Model of an ion on its first red and second blue sidebands: lowest level of a sector

A doublet (σz = ±1, σ₊ = σ₋† = |↑⟩⟨↓|) couples to an untruncated oscillator a. In units of a's quantum,
H = a†a + σz + 0.8(aσ₊ + a†σ₋) + 0.2(a†²σ₊ + a²σ₋).
Enclose the lowest energy E among the states that H connects to |0,↓⟩ (no quanta).

Bounds are rounded outwards (lower ones down, upper ones up). Gaps, misses and percentage errors come from the printed numbers.

aσ₊ annihilates |0,↓⟩, and a†²σ₊ and a†σ₋ alternately generate |0,↓⟩, |2,↑⟩, |3,↓⟩, |5,↑⟩, |6,↓⟩, …. In this chain d(n) = ⟨n|H|n⟩ and β(n) = ⟨n−1|H|n⟩², counting sites from 0.
|3j,↓⟩: d(2j) = 3j − 1, β(2j) = 0.64(3j).
|3j+2,↑⟩: d(2j+1) = (3j+2) + 1 = 3j + 3, β(2j+1) = 0.04(3j+2)(3j+1).
Thus d = −1, 3, 2, 6, 5, 9, 8, 12, … and β = 0, 0.08, 1.92, 0.8, 3.84, 2.24, 5.76, 4.4, ….

For any weight q > 0, a link can lower the energy by at most qψ(n)² + (β/q)ψ(n−1)², by a completed square. So H ≥ diag R, with R(n) = d(n) − q(n) − β(n+1)/q(n+1) and q(0) = 0. The weights q(2j) = 0.4(3j) and q(2j+1) = 3j+2 give
R(2j) = 3j − 1 − 0.4(3j) − 0.04(3j+1) = 1.68j − 1.04,
R(2j+1) = 3j + 3 − (3j+2) − 1.6 = −0.6.
So R = −1.04, −0.6, 0.64, −0.6, 2.32, … and E ≥ R(0) = −1.04.

Now keep sites 0 to 3 exact. For the tail, q(2j) = 0.8(3j) and q(2j+1) = 0.8(3j+2) give
R(2j) = 3j − 1 − 0.8(3j) − 0.05(3j+1) = 0.45j − 1.05,
R(2j+1) = 3j + 3 − 0.8(3j+2) − 0.8 = 0.6j + 0.6.
Beyond site 3, R(n) ≥ R(4) = −0.15 ≥ x = −1.024, so there the pivots of H − x, eliminated inwards by p(n) = d(n) − x − β(n+1)/p(n+1), are at least q(n). From q(4) = 4.8, rounding down:
p(3): 7.024 − 3.84/4.8 → 6.224
p(2): 3.024 − 0.8/6.224 → 2.8954
p(1): 4.024 − 1.92/2.8954 → 3.3608
p(0): 0.024 − 0.08/3.3608 → 0.0001
All are positive, so E ≥ −1.024. The state ψ = (200, −17, 8, −1) has Σψ² = 40354 and Σdψ² = −40000 + 867 + 128 + 6 = −38999, and the links subtract 2(3400√0.08 + 136√1.92 + 8√0.8) ≥ 2314.5, so ⟨H⟩ ≤ (−38999 − 2314.5)/40354 ≤ −1.0237.

The coupling lowers the level by S = d(0) − E ≈ 0.0238. Each row is a separate certificate, whose pivots keep more digits than the worked ones.
last site kept | lower (pivots) | upper (chain cut there) | gap/S | time
1 | −1.0249 | −1.0199 | 0.21 | 3 ms
2 | −1.02393 | −1.02360 | 0.014 | 3 ms
3 | −1.023805 | −1.023781 | 0.0010 | 3 ms
4 | −1.0238009 | −1.0237996 | 5.5e-5 | 4 ms
5 | −1.023800487 | −1.023800415 | 3.0e-6 | 4 ms

The bound −1.04 misses by 68% of S, of which 36% is ⟨R⟩ − R(0) and 64% the dropped squares. Uncertified, ⟨a†a⟩ ≈ 0.0190 and ⟨σz⟩ ≈ −0.986.

Second-order perturbation theory about site 0 gives −1 − 0.08/4 ≈ −1.0200, which is too high by 16% of S. Fourth order adds (0.08/4²)(0.08/4 − 1.92/3) ≈ −0.0031, and the sum, −1.0231, is too high by 2.9% of S.

With the couplings scaled by λ, new round weights, and the miss and S taken from each row's upper bound:
λ | bound from the least R | E | its miss/S
0.25 | −1.00250 | [−1.00127, −1.00126] | 98%
0.5 | −1.01000 | [−1.00521, −1.00520] | 92%
1.5 | −1.0900 | [−1.0721, −1.0720] | 25%
2 | −1.800 | [−1.267, −1.266] | 201%
3 | −8.00 | [−3.77, −3.76] | 154%